Raising a lower bound with many small moment matrices: four empty orbitals and one lone pair of carbodiimide with its N1–C and C–N3 bonds stretched to 2.75 Å

Carbodiimide (CH₂N₂, SMILES N=C=N, with its heavy atoms numbered from the left), with its N1–C and C–N3 bonds stretched from 1.20 to 2.75 Å. We keep 2 electrons in 5 delocalized RHF/6-31G* orbitals, named by their main parts, and freeze the other 20. Filled in the mean field: 1 = p(C). Empty: 2 = p(N1) + p(N3) − p′(C), 3 = pz(C) + p(N1) − p(N3), 4 = pz(C) − p(N1) + p(N3), 5 = p(N1) + p(N3) + p′(C).

Let a_p and b_p remove an up and a down electron from orbital p, and E_pq = a_p†a_q + b_p†b_q. Then H = Σ h_pq E_pq + ½ Σ (pq|rs) (E_pq E_rs − δ_qr E_ps) is defined by these rounded integrals, with h_pq = h_qp and (pq|rs) = (qp|rs) = (rs|pq). Any others are set to zero. That can drop small repulsion integrals, apart from their mean field, which we add to h. With that and the rounding, this H is only a model of the active space. Energies are in millihartree.
h11 = −885, h22 = −580, h33 = −450, h44 = −744, h55 = −605, h12 = 47, h15 = 45, h25 = 296, h34 = −266
(11|11) = 547, (11|22) = 340, (11|33) = 280, (11|44) = 438, (11|55) = 391, (22|22) = 341, (22|33) = 323, (22|44) = 339, (22|55) = 356, (33|33) = 342, (33|44) = 312, (33|55) = 323, (44|44) = 440, (44|55) = 377, (55|55) = 389
(12|12) = 23, (13|13) = 13, (14|14) = 23, (15|15) = 23, (23|23) = 133, (24|24) = 54, (25|25) = 144, (34|34) = 121, (35|35) = 106, (45|45) = 49
(11|12) = −47, (11|15) = −45, (11|25) = −151, (11|34) = 137, (22|12) = −8, (22|15) = −6, (22|25) = −29, (22|34) = 13, (33|12) = 9, (33|25) = 34, (33|34) = −26, (44|12) = −27, (44|15) = −28, (44|25) = −101, (44|34) = 110, (55|12) = −11, (55|15) = −22, (55|25) = −70, (55|34) = 46
(12|15) = −6, (12|25) = 34, (12|34) = −31, (13|14) = 9, (13|23) = 25, (13|24) = −17, (13|35) = 22, (13|45) = −15, (14|23) = −16, (14|24) = 5, (14|35) = −15, (14|45) = 5, (15|25) = 26, (15|34) = −25, (23|24) = −69, (23|35) = 110, (23|45) = −74, (24|35) = −72, (24|45) = 28, (25|34) = −119, (35|45) = −52

E₀ is the lowest energy of this finite-basis H for 2 electrons with total spin 0. ⟨H⟩ is linear in the moments γ_pq = ⟨E_pq⟩ and Γ(pq|rs) = ⟨E_pq E_rs⟩ − δ_qr γ_ps, the spin-free one- and two-electron reduced density matrices (RDMs). As H is real, we can take the state to be real, with γ_pq = γ_qp and Γ(pq|rs) = Γ(rs|pq) = Γ(qp|sr). Minimizing ⟨H⟩ over all values of the moments that meet a chosen set of necessary conditions is a semidefinite program, and gives a lower bound (the variational 2-RDM method, or bootstrap).

Our operators are the excitations E_pq, the triplet excitations M_pq = √6 b_p†a_q, the singlet pairs S_pq = b_q a_p + b_p a_q, the triplet pairs T_pq = √6 a_q a_p, the hole pairs S† and T†, and c_p = √2 a_p and c†. The square roots only clear fractions. Averaging a state over all directions of its spin leaves γ and Γ unchanged, so we always do so, for trial states too. Then γ and Γ determine the averages of our operators' products. Normal ordering gives
⟨S_pq†S_rs⟩ = Γ(pr|qs) + Γ(ps|qr)

The N-representability conditions that we impose are:
- Sum rules, two for the number of electrons and one for the total spin: Σ γ_pp = 2, Σ_r Γ(pq|rr) = γ_pq and Σ_r Γ(pr|rq) = γ_pq.
- Box bounds: 0 ≤ γ_pp ≤ 2, 0 ≤ Γ(pp|qq) ≤ 4, and any other γ is within ±1 and Γ within ±2.
- ⟨A†A⟩ ≥ 0 for each single operator A above.
- The square O†O has ⟨O†O⟩ ≥ 0 for every real combination O of the operators in a chosen basis, so that their moment matrix ⟨A†B⟩ is positive semidefinite. It has a block for each type of operator, and the constant 1 counts as type E. Complete blocks give the P (S, T), Q (S†, T†) and G (E, M) conditions. With only two electrons, P alone would already be exact.

This H is small enough to diagonalize, so we do that first. To make a trial state, we take the main kets of the exact lowest state, and optimize and round their amplitudes. This trial state, which we don't normalize, gives an upper bound. In its kets, pq creates the singlet pair a_p†b_q† + a_q†b_p†, and pp creates a_p†b_p†.
ψ = 200|11⟩ − 63|44⟩ − 38|34⟩ − 29|22⟩ − 23|33⟩ + 22|25⟩ − 21|55⟩
Its energy is U ≈ −1242.353, and its correlation energy, counted from its first ket, is 19.4. The orbitals hold 1.61, 0.05, 0.08, 0.22 and 0.04 electrons. By the gap we mean U minus the lower bound, and by a gain or loss a rise or fall of the lower bound. We also solve with complete blocks beforehand, and use that bound and E₀ to judge our progress and decide when to stop.

We start with these operators in the basis:
Complete blocks: E, M, S†, T†
The bound is then −1314.4.

Small matrices are cheaper than large ones, so instead of enlarging that basis we now choose small sets of operators of one type, and require each set's own moment matrix to be positive semidefinite. Sets may overlap. A step can start a new set, extend one, or merge two, and its cost is the number of new entries below the diagonal. At each step we look for moves that would rule out the current minimizer, and shortlist them by cheap estimates that use ψ. We try each candidate by solving again, and keep the one that gains most for its cost. Those that we show or work through are picked afterwards: the best of each sort of move, and a random sample of the others. Choices are made before rounding, and ties or very near ties are broken arbitrarily. Gains, losses and computed bounds follow from the rounded gaps, so a very small gain or loss shows as zero. Moments, matrix entries, weights and other diagnostics are each rounded from unrounded values, so they can disagree in the last digits, or show as zero when small. Numbers are computed in floating point unless they are called proved. Proved bounds are rounded outwards, and the windows between them come from the printed numbers, as do percentages. By the minimizer we mean the optimal moments, taken near their analytic centre if they aren't unique.

The dual solution is a certificate: it writes ⟨H⟩ as the bound plus nonnegative terms, such as weighted squares. A term's slack is its value in ψ, so the slacks add up to the gap and show where the bound, or ψ, falls short. In a tight certificate, an operator's square can therefore have a large weight only if the operator nearly annihilates ψ. A certificate's split into squares isn't unique, so squares that we quote in different places can come from different splits.

Step 1. The gap is 72.0. We try 19 candidates, and show 5.
Slack in each block or other part of the certificate, leaving out any that rounds to zero: box bounds 1, single operators 2, E 44, M 25.
The off-diagonal moments that lower the minimizer's energy most, relative to ψ, are Γ(25|25) = −0.19 (0.02 in ψ; coefficient 144 in ⟨H⟩, counting every term with this moment), Γ(23|35) = −0.14 (0.00 in ψ; coefficient 220 in ⟨H⟩) and γ25 = −0.09 (−0.04 in ψ; coefficient 592 in ⟨H⟩).
The minimizer has Γ(35|35) = −0.12 (0.02 in ψ; coefficient 106 in ⟨H⟩), Γ(33|33) = 0 and Γ(55|55) = 0.00. For O = S33 + S55,
⟨O†O⟩ = 2Γ(33|33) + 2Γ(55|55) + 4Γ(35|35) = 0.00 + 0.00 − 0.48 = −0.48, against 0.16 in ψ.
candidate | a violated O | ⟨O†O⟩ | in ψ | cost | gain
start {S11, S22, S44} | S11 + 0.9 S22 + 0.9 S44 | −2.7 | 1.1 | 3 | 5.6
start {S22, S44} | S22 + 0.9 S44 | −0.74 | 0.59 | 1 | 0.5
start {S25, S44, S55} | S55 + 0.8 S44 − 0.6 S25 | −0.66 | 0.58 | 3 | 1.1
start {S33, S55} | S33 + S55 | −0.48 | 0.16 | 1 | 0.4
start {S34, S44, S55} | S55 + 0.7 S44 + 0.6 S34 | −0.62 | 0.62 | 3 | 0.6
We start {S11, S22, S44}.

Step 2. The gap is 66.4. We try 20 candidates, and show 5.
Terms with most slack, taking at most one from each block: the square of E25 − 0.89 E34 + 0.87 E52 − 0.86 E43 + … with weight 76 has 38.
The minimizer has Γ(11|11) = 0.25 (1.61 in ψ), Γ(12|15) = 0.22, Γ(13|14) = −0.30, Γ(22|55) = 0, Γ(23|54) = 0.08, Γ(24|53) = 0.15, Γ(25|52) = 0, Γ(33|44) = 0 and Γ(34|43) = 0. For O = S34 − 0.9 S25 + 0.8 S11,
⟨O†O⟩ = [Γ(33|44) + Γ(34|43)] + 0.81[Γ(22|55) + Γ(25|52)] + 1.28Γ(11|11) − 1.8[Γ(23|54) + Γ(24|53)] + 3.2Γ(13|14) − 2.88Γ(12|15) = 0.00 + 0.00 + 0.32 − 0.41 − 0.96 − 0.63 = −1.68, against 0.84 in ψ.
candidate | a violated O | ⟨O†O⟩ | in ψ | cost | gain
add S25 to {S11, S22, S44} | S25 − 0.7 S11 − 0.7 S44 | −1.0 | 0.44 | 3 | 5.0
add S34 to {S11, S22, S44} | S34 + 0.7 S11 | −0.59 | 0.84 | 3 | 4.6
add S55 to {S11, S22, S44} | S55 + 0.9 S22 + 0.7 S11 | −1.2 | 0.70 | 3 | 7.8
start {S11, S25, S34} | S34 − 0.9 S25 + 0.8 S11 | −1.7 | 0.84 | 3 | 7.6
start {T15, T25} | T15 + T25 | −0.48 | 0 | 1 | 0.6
We add S55 to {S11, S22, S44}.

Step 3. The gap is 58.6. We try 18 candidates, and show 5.
The minimizer has Γ(11|11) = 0.46 (1.61 in ψ), Γ(34|44) = −0.05 (0.10 in ψ; coefficient 220 in ⟨H⟩), Γ(13|14) = −0.34, Γ(14|14) = −0.27, Γ(33|44) = 0.03, Γ(34|43) = 0.03 and Γ(44|44) = 0.17. For O = S34 + 0.7 S11 + 0.6 S44,
⟨O†O⟩ = [Γ(33|44) + Γ(34|43)] + 0.98Γ(11|11) + 0.72Γ(44|44) + 2.8Γ(13|14) + 2.4Γ(34|44) + 1.68Γ(14|14) = 0.06 + 0.45 + 0.12 − 0.95 − 0.12 − 0.45 = −0.89, against 0.33 in ψ.
candidate | a violated O | ⟨O†O⟩ | in ψ | cost | gain
add S25 to {S11, S22, S44, S55} | S25 − 0.5 S11 | −0.40 | 0.49 | 4 | 6.6
add S34 to {S11, S22, S44, S55} | S34 + 0.7 S11 + 0.6 S44 | −0.89 | 0.33 | 4 | 6.8
start {S11, S25, S34} | S25 − S34 − 0.8 S11 | −2.0 | 0.81 | 3 | 8.9
start {S22, S25} | S25 + 0.5 S22 | −0.15 | 0.005 | 1 | 0.8
start {S25, S34} | S25 − 0.9 S34 | −0.48 | 0.25 | 1 | 3.6
We start {S25, S34}.

Step 4. The gap is 55.0. We try 19 candidates, and show 7.
candidate | a violated O | ⟨O†O⟩ | in ψ | cost | gain
merge {S11, S22, S44, S55} and {S25, S34} | S25 − S34 − 0.8 S11 | −1.4 | 0.81 | 8 | 10.9
add S34 to {S11, S22, S44, S55} | S34 + 0.6 S11 + 0.6 S44 | −0.71 | 0.16 | 4 | 4.4
add S11 to {S25, S34} | S25 − S34 − 0.8 S11 | −1.4 | 0.81 | 2 | 5.3
add S22 to {S25, S34} | S25 + 0.7 S22 | −0.21 | <0.001 | 2 | 0.7
start {S11, S34} | S34 + 0.5 S11 | −0.33 | 0.31 | 1 | 1.5
start {S22, S25} | S25 + 0.7 S22 | −0.21 | <0.001 | 1 | 0.5
start {T12, T15} | T12 − T15 | −0.38 | 0 | 1 | 0.3
We add S11 to {S25, S34}.

Step 5. The gap is 49.7. We try 19 candidates, and show 8.
Terms with most slack: the square of E25 − 0.89 E34 + 0.88 E52 − 0.87 E43 + … with weight 70 has 38.
Off the diagonal, the energy is lowered most by Γ(34|44) = −0.10 (0.10 in ψ; coefficient 220 in ⟨H⟩), γ34 = 0.21 (0.13 in ψ; coefficient −532 in ⟨H⟩) and Γ(34|34) = −0.21 (0.06 in ψ; coefficient 121 in ⟨H⟩).
candidate | a violated O | ⟨O†O⟩ | in ψ | cost | gain
merge {S11, S22, S44, S55} and {S11, S25, S34} | S25 − 0.9 S44 − 0.6 S34 | −0.61 | 0.83 | 6 | 5.6
add S33 to {S11, S22, S44, S55} | S33 + 0.7 S44 + 0.6 S11 | −0.94 | 0.23 | 4 | 4.3
add S44 to {S11, S25, S34} | S25 − 0.8 S44 | −0.36 | 0.42 | 3 | 2.1
start {S22, S25} | S25 + 0.8 S22 | −0.26 | <0.001 | 1 | 1.0
start {S25, S44} | S25 − 0.8 S44 | −0.36 | 0.42 | 1 | 0.9
start {S33, S55} | S33 + 0.7 S55 | −0.30 | 0.11 | 1 | 0.7
start {T14, T24} | T14 − T24 | −0.31 | 0 | 1 | 0.2
start {T15, T25} | T15 + T25 | −0.53 | 0 | 1 | 1.1
We start {T15, T25}.

Step 6. The gap is 48.6. We try 20 candidates, and show 7.
Slack by part: E 42.0, M 3.1, S 3.5.
candidate | a violated O | ⟨O†O⟩ | in ψ | cost | gain
merge {S11, S22, S44, S55} and {S11, S25, S34} | S44 − 0.9 S25 + 0.7 S34 | −0.75 | 1.0 | 6 | 4.8
add S33 to {S11, S22, S44, S55} | S33 + 0.9 S44 | −0.74 | 0.51 | 4 | 4.2
start {S12, S25} | S25 + 0.8 S12 | −0.28 | 0.039 | 1 | 0.8
start {S25, S44} | S25 − 0.9 S44 | −0.41 | 0.50 | 1 | 0.7
start {S33, S34} | S33 − 0.8 S34 | −0.18 | 0.004 | 1 | 0.4
start {T12, T34} | T12 − T34 | −0.25 | 0 | 1 | 0.1
start {T13, T45} | T13 − T45 | −0.27 | 0 | 1 | 0.2
We add S33 to {S11, S22, S44, S55}.

Step 7. The gap is 44.4. We try 21 candidates, and show 6.
candidate | a violated O | ⟨O†O⟩ | in ψ | cost | gain
merge {S11, S25, S34} and {S11, S22, S33, S44, S55} | S25 − 0.8 S44 − 0.2 S33 + 0.02 S22 − 0.02 S55 | −0.39 | 0.48 | 8 | 5.0
add S12 to {S11, S25, S34} | S11 − 0.8 S12 | −0.32 | 3.2 | 3 | 2.5
add S44 to {S11, S25, S34} | S25 − 0.8 S44 | −0.37 | 0.42 | 3 | 2.9
start {S23, S24} | S23 − 0.7 S24 | −0.17 | 0 | 1 | 0.6
start {T12, T25, T34} | T34 − 0.8 T25 − 0.6 T12 | −0.66 | 0 | 3 | 0.8
start {T23, T35} | T23 + T35 | −0.27 | 0 | 1 | 1.0
We start {T23, T35}.

Step 8. The gap is 43.4. We try 20 candidates, and show 6.
candidate | a violated O | ⟨O†O⟩ | in ψ | cost | gain
merge {S11, S25, S34} and {S11, S22, S33, S44, S55} | S25 − 0.7 S44 − 0.2 S33 − 0.1 S55 − 0.001 S22 | −0.26 | 0.43 | 8 | 4.4
add S44 to {S11, S25, S34} | S25 − 0.7 S44 | −0.24 | 0.35 | 3 | 2.6
start {S12, S25, S44} | S25 − 0.6 S44 + 0.5 S12 | −0.39 | 0.29 | 3 | 1.5
start {S23, S24, S35} | S23 − 0.8 S24 + 0.8 S35 | −0.53 | 0 | 3 | 3.3
start {S23, S35} | S23 + S35 | −0.21 | 0 | 1 | 0.6
start {S25, S34, S44} | S25 − S44 − 0.8 S34 | −0.61 | 1.1 | 3 | 0.6
We start {S23, S24, S35}.

Step 9. The gap is 40.1. We try 22 candidates, and show 8.
The minimizer has Γ(24|54) = 0.12 (−0.06 in ψ; coefficient 56 in ⟨H⟩), Γ(22|55) = 0.00, Γ(25|52) = 0.00 and Γ(44|44) = 0.12. For O = S25 − 0.6 S44,
⟨O†O⟩ = [Γ(22|55) + Γ(25|52)] + 0.72Γ(44|44) − 2.4Γ(24|54) = 0.000 + 0.086 − 0.288 = −0.202, against 0.29 in ψ.
candidate | a violated O | ⟨O†O⟩ | in ψ | cost | gain
merge {S11, S25, S34} and {S11, S22, S33, S44, S55} | S34 − 0.7 S33 − 0.4 S22 + 0.1 S44 + 0.1 S55 | −0.43 | 0.028 | 8 | 14.2
add S33 to {S11, S25, S34} | S34 − 0.8 S33 | −0.35 | 0.031 | 3 | 7.0
add S44 to {S11, S25, S34} | S25 − 0.6 S44 | −0.20 | 0.29 | 3 | 2.1
add T24 to {T23, T35} | T24 − T35 | −0.49 | 0 | 2 | 1.9
start {S12, S25, S44} | S25 − 0.7 S44 + 0.6 S12 | −0.50 | 0.35 | 3 | 1.7
start {S22, S33, S34} | S34 − 0.7 S33 − 0.4 S22 | −0.41 | 0.009 | 3 | 3.7
start {S25, S44} | S25 − 0.6 S44 | −0.20 | 0.29 | 1 | 0.4
start {S33, S34} | S34 − 0.8 S33 | −0.35 | 0.031 | 1 | 3.3
We start {S33, S34}.

Step 10. The gap is 36.8. We try 21 candidates, and show 5.
candidate | a violated O | ⟨O†O⟩ | in ψ | cost | gain
merge {S11, S25, S34} and {S33, S34} | S25 + 0.7 S33 | −0.18 | 0.003 | 2 | 3.7
add S45 to {S23, S24, S35} | S23 − 0.9 S45 | −0.29 | 0 | 3 | 4.6
start {T12, T34} | T12 − T34 | −0.39 | 0 | 1 | 0.2
start {T13, T35} | T13 + T35 | −0.28 | 0 | 1 | 0.2
start {T23, T45} | T23 + T45 | −0.53 | 0 | 1 | 1.2
We merge {S11, S25, S34} and {S33, S34}.

Step 11. The gap is 33.1. We try 20 candidates, and show 8.
Terms with most slack: the square of E25 − 0.78 E43 + 0.75 E52 + 0.82 + … with weight 82 has 26.
The minimizer has Γ(25|34) = 0.20 (0.00 in ψ; coefficient −238 in ⟨H⟩), Γ(22|33) = 0.00, Γ(23|32) = 0.00, Γ(24|35) = 0.03, Γ(44|55) = 0.04 and Γ(45|54) = 0.04. For O = S23 − 0.8 S45,
⟨O†O⟩ = [Γ(22|33) + Γ(23|32)] + 0.64[Γ(44|55) + Γ(45|54)] − 1.6[Γ(24|35) + Γ(25|34)] = 0.00 + 0.05 − 0.37 = −0.32, against 0 in ψ.
candidate | a violated O | ⟨O†O⟩ | in ψ | cost | gain
merge {S11, S22, S33, S44, S55} and {S11, S25, S33, S34} | S22 − S34 + 0.7 S33 + 0.6 S25 | −0.59 | 0.003 | 6 | 7.2
add S45 to {S23, S24, S35} | S23 − 0.8 S45 | −0.32 | 0 | 3 | 6.8
start {S12, S25, S44} | S25 + 0.7 S12 − 0.7 S44 | −0.51 | 0.35 | 3 | 1.3
start {S23, S35, S45} | S23 − S45 + 0.6 S35 | −0.53 | 0 | 3 | 4.2
start {S23, S45} | S23 − 0.8 S45 | −0.32 | 0 | 1 | 0.8
start {T13, T45} | T13 − T45 | −0.41 | 0 | 1 | 0.4
start {T24, T35} | T24 − T35 | −0.38 | 0 | 1 | 0.7
start {T24, T45} | T24 + T45 | −0.25 | 0 | 1 | 0.5
We add S45 to {S23, S24, S35}.

Step 12. The gap is 26.27. We try 18 candidates, and show 7.
candidate | a violated O | ⟨O†O⟩ | in ψ | cost | gain
merge {S11, S22, S33, S44, S55} and {S11, S25, S33, S34} | S22 − 0.9 S34 + 0.6 S25 | −0.60 | 0.027 | 6 | 24.80
add S22 to {S11, S25, S33, S34} | S34 − 0.9 S22 | −0.38 | 0.011 | 4 | 12.51
start {S22, S25} | S25 + 0.8 S22 | −0.21 | <0.001 | 1 | 1.91
start {S22, S33, S34} | S34 − 0.9 S22 − 0.5 S33 | −0.60 | <0.001 | 3 | 3.67
start {T12, T15} | T12 + T15 | −0.40 | 0 | 1 | 1.39
start {T13, T24, T45} | T13 − T24 − 0.9 T45 | −1.2 | 0 | 3 | 1.79
start {T14, T24, T45} | T45 − 0.9 T14 + 0.9 T24 | −0.90 | 0 | 3 | 2.24
We merge {S11, S22, S33, S44, S55} and {S11, S25, S33, S34}.

Step 13. The gap is 1.469. We try 18 candidates, and show 5.
Terms with most slack: the square of E25 + 0.79 E33 − 0.75 E34 − 0.69 E43 + … with weight 33 has 1.06.
candidate | a violated O | ⟨O†O⟩ | in ψ | cost | gain
add T12 to {T15, T25} | T12 + T15 | −0.11 | 0 | 2 | 0.941
start {S12, S25, S55} | S25 + 0.9 S12 + 0.6 S55 | −0.088 | 0.0071 | 3 | 0.336
start {T12, T15} | T12 + T15 | −0.11 | 0 | 1 | 0.935
start {T23, T24, T45} | T45 + 0.8 T24 + 0.7 T23 | −0.17 | 0 | 3 | 0.976
start {T24, T35} | T24 + T35 | −0.039 | 0 | 1 | 0.038
We start {T12, T15}.

Steps 14 and 15, showing only what we keep:
step | gap | choice | cost | gain
14 | 0.534 | start {T13, T14} | 1 | 0.105
15 | 0.429 | start {S12, S25, S55} | 3 | 0.165

We stop here, because the gap meets our target of 0.308. We did try 21 more candidates, which would have gained up to 0.154, but we leave them out. We end with 7 sets and 34 entries, for which the bound is −1242.617 and the gap is 0.264:
set | loss if removed
S23, S24, S35, S45 | 37.9
S11, S22, S25, S33, S34, S44, S55 | 65.8
S12, S25, S55 | 0.165
T15, T25 | 0.110
T23, T35 | 0.029
T12, T15 | 0.419
T13, T14 | 0.159
Merging all the sets of each type would take 87 entries and leave a gap of 0.091.

Completing every block, which gives all of P, Q and G, would leave a gap of 0.045. Adding the T1 and T2 conditions as well, ⟨O†O + OO†⟩ ≥ 0 for every cubic O, would leave 0.045.

The sum-of-squares certificate for the conditions that we chose, rounded to rational numbers and verified in exact arithmetic, proves E₀ ≥ −1242.618. These are some of its main squares:
weight | operator | slack
90 | S25 − 0.8 S34 + 0.61 S33 + 0.49 S22 + … | 0.001
43 | E25 − 0.71 E43 − 0.69 E34 + 1.04 + … | 0.133
32 | E13 − 0.6 E14 + 0.39 E23 + 0.37 E53 + … | 0.032
13 | S22 + 0.92 S55 + 0.55 S33 + 0.54 S44 + … | 0.009
10 | M13 − 0.58 M14 − 0.52 M23 − 0.47 M32 + … | 0.035
5.6 | S44 + 0.98 S33 + 0.44 S11 + 0.15 S55 | <0.0001
The operator S25 + 0.8 S22 takes an electron from the combination of orbitals φ5 + 0.8φ2 (where φ_p is orbital p), which holds only 0.000 electrons. So its square averages to only 0.00012 in ψ, against 0.039 for S25 alone.
The operator E13 − 0.6 E14 takes an electron from the combination of orbitals φ3 − 0.6φ4, which holds only 0.000 electrons. So its square averages to less than 0.00001 in ψ, against 0.079 for E13 alone.
The operator M13 − 0.6 M14 takes an electron from the combination of orbitals φ3 − 0.6φ4, which holds only 0.000 electrons. So its square averages to less than 0.0001 in ψ, against 0.24 for M13 alone.

With the trial state, we have proved −1242.618 ≤ E₀ ≤ −1242.353, a window of 0.265, or 1.4% of ψ's correlation energy. Our earlier diagonalization gave E₀ ≈ −1242.398, so the lower bound is off by 0.220 and the upper by 0.045.